Saturation field of competing exchange on the Kekulé honeycomb lattice, J = (−1, 0.5)

Spins 1/2 sit on the infinite Kekulé honeycomb lattice. Its 2D cell has six sites (A1 to A6), and A6(0,−1) is A6 shifted by (0,−1) cells. Each cell's nine bonds form two symmetry classes:
class 1, J₁ = −1: A1–A2, A1–A4, A2–A3, A3–A6, A4–A5, A5–A6 (making hexagons)
class 2, J₂ = 0.5: A1–A6(0,−1), A2–A5(1,−1), A3–A4(1,0) (making dimers)
H = Σ J Sᵢ·Sⱼ − h Σ Sᶻᵢ counts each bond once, with ħ = 1. Bound h*, the least h at which the fully polarized state is a ground state.

Bounds are rounded outwards (lower ones down, upper ones up), and a tiny safety margin can shift even round values. Gaps come from the printed bounds.

Let p₁, p₂ average the singlet projector Π = 1/4 − S·S by class, and n average ν = 1/2 − Sᶻ. A cell's energy exceeds the polarized state's by 6p₁ − 1.5 p₂ + 6hn. Since 0 ≤ Πᵢⱼ ≤ νᵢ + νⱼ, and the antiferromagnetic couplings sum to 0.5 at A1, h* ≤ 0.5.

Give a magnon, or one flipped spin, the amplitudes u = 4, 4, 3, 3, 4, 4 on A1, A2, A3, A4, A5, A6, changing sign with each step along the second axis. A bond's Π is then (Δu)²/2, and by class Σ(Δu)² is 4 × 1² = 4 and 2 × 8² = 128. So h* ≥ (−4 + 0.5 × 128)/(2 × 82) = 15/41 > 0.365.

This optimized state lies below the polarized one for h under its entry, by interval arithmetic.
state | h* ≥
one magnon, with Bloch phases (120°, −120°) per cell | 0.395
A search for compact bound states of two, three or four magnons found none that beats one magnon.

Spread the coefficients of 6p₁ − 1.5 p₂ + 6hn over a cluster to make an operator W, perhaps with added terms whose weights cancel over equivalent places. If W ≥ 0, then summing its symmetry copies shows that no state lies below the polarized one, so h* ≤ h. Here are two of 18 clusters tried with tuned weights, each the best trade-off of bound and simplicity in its size range:
I, a class-2 bond with one of its four neighbours: A1, A6(0,−1), A4
II, a hexagon: A1, A4, A3(−1,0), A2(−1,0), A5(0,−1), A6(0,−1)
The table has the best h at which a search by Newton's method certified each, to 0.001, with the number of free weights in brackets.
cluster | sites | equal weights | tuned weights | added pair terms | added three-site terms | gap relative to 0.395 | seconds
I | 3 | 0.594 | 0.501 (2) | none free | not run | 27% | 0.2
II | 6 | 0.396 | none free | none free | none free | 0.25% | 0.2

At h = 0.4, number the sites of II from 1 to 6 and share out these weights evenly:
Π, class 1, total 6: 6 over 1–2, 3–4, 5–6
Π, class 2, total −1.5: −1.5 over 1–6, 2–3, 4–5
ν, total 2.4: 2.4 over 1, 2, 3, 4, 5, 6
With 1 to 6 flipped spins, W's lowest levels are 0.0044, 0.10, 0.27, 0.90, 1.6, 2.4. Interval Cholesky factorization proves W ≥ 0.0043 outside the polarized state, where it vanishes, so h* ≤ 0.4. The table's 0.396 comes from a separate certificate at that h, with equal weights.

The best upper bound is the table's entry for II with equal weights, whose certificate isn't printed. So 0.395 ≤ h* ≤ 0.396. The two sides are only 0.001 apart.